Free energy of a sixteen-vertex model on the square lattice

Each edge of the infinite square lattice is empty (0) or carries a bond (1). A vertex has Boltzmann weight 3 with no bond, three bonds or four bonds; 1 with one bond or two bonds in line; and is otherwise forbidden. Bound κ = lim Z^(1/N), where Z sums these weights on a rectangle of N vertices, with the outgoing edges free. The free energy per vertex is −kT ln κ.

Bounds are rounded outwards (lower ones down, upper ones up), and the gaps between them come from the printed numbers.

Let λₙ and μₙ be the growth factors of Z per row on an open strip and on a cylinder, with rows of n vertices. Building Z column by column instead uses a matrix S that is symmetric, because the weights are mirror symmetric. Rayleigh's principle for S, with half of a strip as trial vector, gives κ^(n−m) ≥ λₙ/λₘ for even m < n, and tr Sⁿ gives κⁿ ≤ μₙ for even n (Calkin–Wilf).

Each growth factor is the top eigenvalue of a transfer matrix T, in which a row stands for the n edges that lead to the next. Rows equivalent under spatial symmetry form one class. Entry (i, j) sums the weights of all rows of class j that can follow one of class i. Rows that are forbidden, or that nothing can follow, are left out.

With no vertices a row is one free edge, so λ₀ = 2.
Strip of 1, on 0, 1: T = [6 4; 4 10], so λ₁ = 8 + 2√5 ≈ 12.472.
Strip of 2, on 00, 01, 11: T = [20 20 10; 10 38 22; 10 44 52] maps (6, 10, 17) to (490, 814, 1384), so 814/10 ≤ λ₂ ≤ 490/6. Numerically, λ₂ ≈ 81.425.
Cylinder of 2, joined both ways round, on 00, 01, 11: T = [12 12 10; 6 22 10; 10 20 28] has the characteristic factor x³ − 62x² + 844x − 3176, so μ₂ ≈ 44.712.
Strip of 3, on 000, 001, 010, 011, 101, 111: T = [68 64 28 44 18 28; 32 110 22 80 48 58; 28 44 76 128 28 46; 22 80 64 194 58 112; 18 96 28 116 132 124; 28 116 46 224 124 268] maps (6, 10, 10, 17, 17, 29) to (3194, 5370, 5354, 9104, 9160, 15476), so 3194/6 ≤ λ₃ ≤ 9160/17. Numerically, λ₃ ≈ 535.31.
Cylinder of 3, on 000, 001, 011, 111: T = [40 48 36 28; 16 64 76 28; 12 76 128 64; 28 84 192 136] maps (10, 13, 22, 37) to (2852, 3700, 6292, 10628), so 3700/13 ≤ μ₃ ≤ 10628/37. Numerically, μ₃ ≈ 286.27.
Strip of 4, on 0000, 0001, 0010, 0011, 0101, 0110, 0111, 1001, 1011, 1111: T = [232 216 184 136 96 52 116 52 84 82; 108 364 116 206 174 58 206 148 204 166; 92 116 300 270 190 148 284 42 190 118; 68 206 270 570 232 112 386 96 418 292; 48 174 190 232 442 172 482 108 466 256; 52 116 296 224 344 424 632 82 236 244; 58 206 284 386 482 316 1004 166 548 580; 52 296 84 192 216 82 332 424 504 340; 42 204 190 418 466 118 548 252 1036 628; 82 332 236 584 512 244 1160 340 1256 1384] maps (6, 10, 10, 17, 17, 17, 29, 17, 29, 49) to (20922, 35434, 35290, 59962, 60182, 59818, 101626, 60554, 102218, 172612), so 20922/6 ≤ λ₄ ≤ 60554/17. Numerically, λ₄ ≈ 3522.7.
Cylinder of 4, on 0000, 0001, 0011, 0101, 0111, 1111: T = [136 208 112 48 120 82; 52 216 212 90 250 82; 28 212 410 120 428 172; 24 180 240 250 524 136; 30 250 428 262 840 316; 82 328 688 272 1264 712] maps (7, 10, 17, 17, 29, 49) to (13250, 18926, 32166, 32158, 54284, 91718), so 91718/49 ≤ μ₄ ≤ 13250/7. Numerically, μ₄ ≈ 1877.4.

Each eigenvalue lies between a Rayleigh quotient and the largest ratio (Tv)ᵢ/vᵢ of a positive vector (Collatz–Wielandt), and what follows uses those enclosures unrounded, or the exact values. The table takes the best m, and gives the least gap so far in ln κ over the estimated entropy, Δ ≈ 0.926 per vertex.
n | m | κ ≥ | κ ≤ | gap/Δ | time
1 | 0 | 6.2360 | – | – | <0.01 s
2 | 0 | 6.3806 | 6.6868 | 5.1% | <0.01 s
3 | 2 | 6.5743 | – | 1.8% | <0.01 s
4 | 2 | 6.5774 | 6.5826 | 0.085% | <0.01 s
5 | 4 | 6.5815 | – | 0.018% | <0.01 s
6 | 4 | 6.581571 | 6.581663 | 0.0015% | <0.01 s
7 | 6 | 6.581649 | – | 0.00023% | <0.01 s
8 | 6 | 6.5816502 | 6.5816520 | 3.0×10⁻⁵% | <0.01 s
9 | 8 | 6.58165179 | – | 3.4×10⁻⁶% | <0.01 s
10 | 8 | 6.581651819 | 6.581651854 | 5.7×10⁻⁷% | 0.01 s

Altogether 1.8842857501 ≤ ln κ ≤ 1.8842857555. With all weights raised to the powers 1 ∓ 0.0002, μ₁₀ gives κ ≤ 6.580390614 and κ ≤ 6.582913388. As ln κ is convex in that power, chords to κ ≥ 6.581651819 bound its slope, the mean log weight per vertex: 0.958213 ≤ ⟨ln w⟩ ≤ 0.958307. So the entropy has 0.925978 ≤ ln κ − ⟨ln w⟩ ≤ 0.926073.